Two-dimensional H₂⁺ at a bond length of 0.3, odd in z: finding a lower bound with a short, complete proof

An electron moves in the xz plane around two fixed nuclei on the z axis: A, of charge 1, at z = −0.15, and B, of charge 1, at z = 0.15. Its distances are a from A and b from B. E is the lowest level that is odd in z. In atomic units, without the constant Coulomb energy between A and B,
  H = −∇²/2 + V, with V = −1/a − 1/b.
A large variational calculation gives E ≈ −0.99781 (computed), and the continuum for this symmetry starts at 0. The task is to prove a lower bound without a basis set.

The configurations are |a − b| ≤ 0.3 ≤ a + b. Let c = (a² + b² − 0.09)/(2ab), the cosine of the angle between the directions to A and B. Also z = (a² − b²)/0.6. The lowest state is unique and has no nodes beyond those that its symmetry forces, so it is χ times a function of a and b that is symmetric in a and b, where χ = z. As ∇²χ = 0, ∇²(χf) = χΔf, where Δf = ∇²f + 2∇χ·∇f/χ. Then
  |∇a|² = 1, |∇b|² = 1, ∇a·∇b = c, Δa = 3/(10az) + 3/a, Δb = 3/b − 3/(10bz).

The local energy of φ = χ exp(−S) is
  W = Hφ/φ = V + ΔS/2 − |∇S|²/2.
For any state ψ of this form, integration by parts gives ⟨ψ|H − W|ψ⟩ = ∫|∇ψ − ψ∇φ/φ|²/2 ≥ 0, so E ≥ inf W (Barta's inequality). Here S must be finite inside the region. It may have cusps, but no kink across a line, which would add a delta function to W. To be checked by hand, the proof must be short, so allow at most 30 terms in the numerator of W minus a constant, as one fraction in a and b. Limits are for ε → 0⁺. Proved bounds are rounded outwards.

A beam search adds simple terms to S one at a time, within that limit, with constants sized from the variational calculation. At each step it keeps up to three forms of S, judged by their gap to the computed E and the length of the numerator, and in all it tries about 15. The steps below retrace the start of the winning form, and show in hindsight that all but the last fall short of the final bound. Each new term is compared with others that are picked afterwards, from those that do clearly worse, or from the best few of those that are too long for the search.

Start with S = α(a + b), for which
  W = 3α/(20az) − 3α/(20bz) + (3α − 2)/(2a) + (3α − 2)/(2b) − α² − α²c.
A search over simple configurations finds a few that bound inf W from above.
  At a = 0.3 + ε, b = ε (at B), εW tends to C₁ = α/2 − 1, which must not be negative.
  At a = 1/ε + 0.3, b = 1/ε (far away, on the axis, on the side of B), W tends to W₁ = −2α².
So inf W ≤ W₁ + 8C₁ = −2α² + 4α − 8 = −6 − 2(α − 1)². Whatever the coefficients, that is at most −6.

Some candidates for a term βf, with all the coefficients optimized (computed):
  f | terms in the numerator | best β | inf W
  1/(a + b) | 26 | −0.18 | −1.3
  b/(3 + a) + a/(3 + b) | 64 | 9.7 | −2.3
  ln(1 + a + b) | 21 | 2.4 | −1.5
  ln(3 + a) + ln(3 + b) | 30 | 10 | −2.4
  a² + b² | 19 | no gain (meaning under about 1% of what is left to gain)
  ab/(1 + ab) | 44 | 1.3 | −5.2
  ab/(a + b) | 22 | 0.39 | −5.8
The winning form has f = 1/(a + b), for which Δf = −1/(ab(a + b)), so that S = α(a + b) + β/(a + b).
The winning form has one more term, ab/(a + b), which raises inf W to about −1.22 (computed). But no short proof is found beyond this step, so stop here.
This step's optimum has α ≈ 0.795 and β ≈ −0.180, and gives inf W ≈ −1.26. To leave room to round the coefficients, aim for E ≥ −1.3.

Round the coefficients to fractions one at a time, optimizing the rest again. Repeat with larger denominators, and keep the shortest proof found. With S = 4(a + b)/5 − 1/(5(a + b)),
  ∂S/∂a = 4/5 + 1/(5(a + b)²) = (1 + 4a² + 8ab + 4b²)/(5(a + b)²)
  ∂S/∂b = 4/5 + 1/(5(a + b)²) = (1 + 4a² + 8ab + 4b²)/(5(a + b)²)
  ΔS = (7 + 300a² + 600ab + 300b²)/(125ab(a + b))
Multiply W + 1.3 by D = 5000ab(a + b)⁴, which is positive, one part at a time:
  D(V + 1.3) = −5000a⁵ − 25000a⁴b − 50000a³b² − 50000a²b³ − 25000ab⁴ − 5000b⁵ + 6500a⁵b + 26000a⁴b² + 39000a³b³ + 26000a²b⁴ + 6500ab⁵
  DΔS/2 = 140a³ + 420a²b + 420ab² + 140b³ + 6000a⁵ + 30000a⁴b + 60000a³b² + 60000a²b³ + 30000ab⁴ + 6000b⁵
  D|∇S|²/2 = 100ab(1 + 4a² + 8ab + 4b²)² + (1 + 4a² + 8ab + 4b²)²(−9 + 100a² + 100b²) + 100ab(1 + 4a² + 8ab + 4b²)²
    = −9 + 28a² + 56ab + 28b² + 656a⁴ + 2624a³b + 3936a²b² + 2624ab³ + 656b⁴ + 1600a⁶ + 9600a⁵b + 24000a⁴b² + 32000a³b³ + 24000a²b⁴ + 9600ab⁵ + 1600b⁶
  N = D(W + 1.3) = 9 − 28a² − 56ab − 28b² + 140a³ + 420a²b + 420ab² + 140b³ − 656a⁴ − 2624a³b − 3936a²b² − 2624ab³ − 656b⁴ + 1000a⁵ + 5000a⁴b + 10000a³b² + 10000a²b³ + 5000ab⁴ + 1000b⁵ − 1600a⁶ − 3100a⁵b + 2000a⁴b² + 7000a³b³ + 2000a²b⁴ − 3100ab⁵ − 1600b⁶
Using the symmetry, put a = 3/10 − 3v/20 + w/2 and b = 3v/20 + w/2, with 0 ≤ v ≤ 1 and w ≥ 0. Then
  N = 6.21 + 2.36925v − 24.7785w − 1.184625v² + 31.59vw − 62.1775w² − 15.795v²w + 157.95vw² + 90.8w³ − 78.975v²w² + 351vw³ + 731.5w⁴ − 175.5v²w³ + 292.5vw⁴ + 1045w⁵ − 146.25v²w⁴ + 25w⁶
Rounding each coefficient down gives N ≥ 0.1Q, where
  Q = 62 + 23v − 250w − 12v² + 310vw − 630w² − 160v²w + 1500vw² + 900w³ − 790v²w² + 3500vw³ + 7300w⁴ − 1800v²w³ + 2900vw⁴ + 10000w⁵ − 1500v²w⁴ + 250w⁶
    = 27(1 − 16w²)² + 31(1 − 4w)² + (1 − 5w)²(19 + 180w)/5 + 2v(1 − v)(6 + 80w + 395w² + 900w³ + 750w⁴) + 1/5 + 11v + 150vw + 3w² + 710vw² + 1700vw³ + 388w⁴ + 1400vw⁴ + 10000w⁵ + 250w⁶
In the final forms, every term is a product of squares and of factors that are nonnegative in the allowed ranges, so W ≥ −1.3 everywhere, and E ≥ −1.3.